Sharing the kinetic energy among the terms of the potential −4/r^(3/2) + 0.5 ln r + r⁶ in two dimensions

In the continuum in two dimensions, H = −∇² + V(r) (ħ = 1, mass ½), with V(r) = −4/r^(3/2) + 0.5 ln r + r⁶. Bound the lowest level E for |m| = 1, |m| = 2 and |m| = 4 by splitting H into three one-term problems. Errors, in brackets, are relative to the kinetic energy.

Bounds are rounded outwards (lower ones down, upper ones up), and the scaled levels ε are rounded down. Errors come from the printed numbers.

Give each term a share x of T = −∇². The lowest level of a sum is at least the sum of the lowest levels, which by scaling are 256ε/x³ for −4/r^(3/2), 0.5[ε − ½ ln(0.5/x)] for 0.5 ln r and x^(3/4) ε for r⁶. Each ε is the level for coefficients of unit size. It depends on λ, where the centrifugal term is (λ² − ¼)/r². Validated node counts bound ε from below. The best shares make ⟨T⟩ equal in the pieces' own ground states. Next, λ²/r² can have its own shares y, so that a piece's kinetic part is proportional to x(−d²/dr² − 1/(4r²)) + yλ²/r², and its own λ is λ√(y/x). The best y make the pieces agree on ⟨1/r²⟩ too. Moments are uncertified, as is a piece's slack, which is its energy in the true state minus its lowest level. Errors are measured from the middle of the true level's interval.

For |m| = 1, λ = 1, and the true level has −4.554 < E < −4.553, ⟨T⟩ ≈ 16.8 and ⟨1/r²⟩ ≈ 12.2. With ε = −0.0178006, 1.38618 and 6.29849, equal shares give −123.0 + 0.6 + 2.8, or E ≥ −120 (687%), and ⟨T⟩ ≈ 1110, 0.750 and 6.22. Shares 0.97412, 0.0165 and 0.00938 give −4.930 − 0.160 + 0.190, or E ≥ −4.90 (2.1%), with ⟨T⟩ ≈ 15.2, 15.2 and 15.2, and ⟨1/r²⟩ ≈ 11.4, 8.79 and 6.64. With both kinds of share:
term | x | y | own λ | ε | level | ⟨1/r²⟩ | share of slack
−4/r^(3/2) | 0.892 | 0.98568 | 1.0512 | −0.0142089 | −5.125 | 11.8 | 37%
0.5 ln r | 0.036 | 0.00844 | 0.48419 | 1.0314 | −0.142 | 11.8 | 3%
r⁶ | 0.072 | 0.00588 | 0.28577 | 3.5678 | 0.496 | 11.8 | 60%
This sums to E ≥ −4.78 (1.3%), so y removes 35% of the error. The radial function r exp(−½r/b) has ⟨H⟩ ≈ 0.25/b² − 0.886227/b^(3/2) + 0.628059 + 0.5 ln b + 60480b⁶. At b = 0.125 that is 16.000 − 20.053 − 0.412 + 0.231, so E ≤ −4.23 (1.9%). The radial function r exp(−½(r/b)^0.87) has ⟨H⟩ ≈ 0.125438/b² − 0.535459/b^(3/2) + 0.812001 + 0.5 ln b + 879941b⁶. At b = 0.0845 that is 17.568 − 21.799 − 0.424 + 0.320, so E ≤ −4.33 (1.3%).

For |m| = 2, λ = 2, and the true level has 5.8473 < E < 5.8474, ⟨T⟩ ≈ 9.72 and ⟨1/r²⟩ ≈ 1.68. With ε = −0.000628446, 1.84437 and 10.8219, equal shares give −4.344 + 0.821 + 4.747, or E ≥ 1.22 (48%), and ⟨T⟩ ≈ 39.1, 0.750 and 10.7. Shares 0.473, 0.0259 and 0.5011 give −1.520 + 0.182 + 6.445, or E ≥ 5.10 (7.7%), with ⟨T⟩ ≈ 9.64, 9.65 and 9.65, and ⟨1/r²⟩ ≈ 2.06, 1.78 and 1.45. With both kinds of share:
term | x | y | own λ | ε | level | ⟨1/r²⟩
−4/r^(3/2) | 0.095 | 0.5817 | 4.9490 | −0.00000475683 | −1.4203 | 1.71
0.5 ln r | 0.019 | 0.0283 | 2.4409 | 1.99475 | 0.1798 | 1.71
r⁶ | 0.886 | 0.39 | 1.3269 | 7.69313 | 7.0255 | 1.71
This sums to E ≥ 5.785 (0.64%), so y removes 92% of the error. The radial function r² exp(−½(r/b)²) has ⟨H⟩ ≈ 3/b² − 2.26601/b^(3/2) + 0.230696 + 0.5 ln b + 60b⁶. At b = 0.556 that is 9.704 − 5.466 − 0.063 + 1.773, so E ≤ 5.95 (1.1%).

For |m| = 4, λ = 4, and the true level has 18.68406 < E < 18.68407, ⟨T⟩ ≈ 17.2 and ⟨1/r²⟩ ≈ 0.824. With ε = −0.0000155487, 2.39627 and 21.9019, equal shares give −0.107 + 1.097 + 9.608, or E ≥ 10.5 (48%), and ⟨T⟩ ≈ 0.967, 0.750 and 21.6. Shares 0.162, 0.0145 and 0.8235 give −0.936 + 0.313 + 18.933, or E ≥ 18.31 (2.2%), with ⟨T⟩ ≈ 17.3, 17.2 and 17.2, and ⟨1/r²⟩ ≈ 0.997, 0.915 and 0.806. With both kinds of share:
term | x | y | own λ | ε | level | ⟨1/r²⟩
−4/r^(3/2) | 0.016 | 0.188 | 13.711 | −0.0000000136292 | −0.85183 | 0.828
0.5 ln r | 0.0059 | 0.0172 | 6.8296 | 2.86661 | 0.32339 | 0.823
r⁶ | 0.9781 | 0.7948 | 3.6058 | 19.525 | 19.20342 | 0.825
This sums to E ≥ 18.6749 (0.053%), so y removes 98% of the error. The radial function r⁴ exp(−½(r/b)^2.5) has ⟨H⟩ ≈ 8.48388/b² − 1.98747/b^(3/2) + 0.251224 + 0.5 ln b + 40.139b⁶. At b = 0.702 that is 17.2155 − 3.3791 + 0.0743 + 4.8038, so E ≤ 18.715 (0.18%).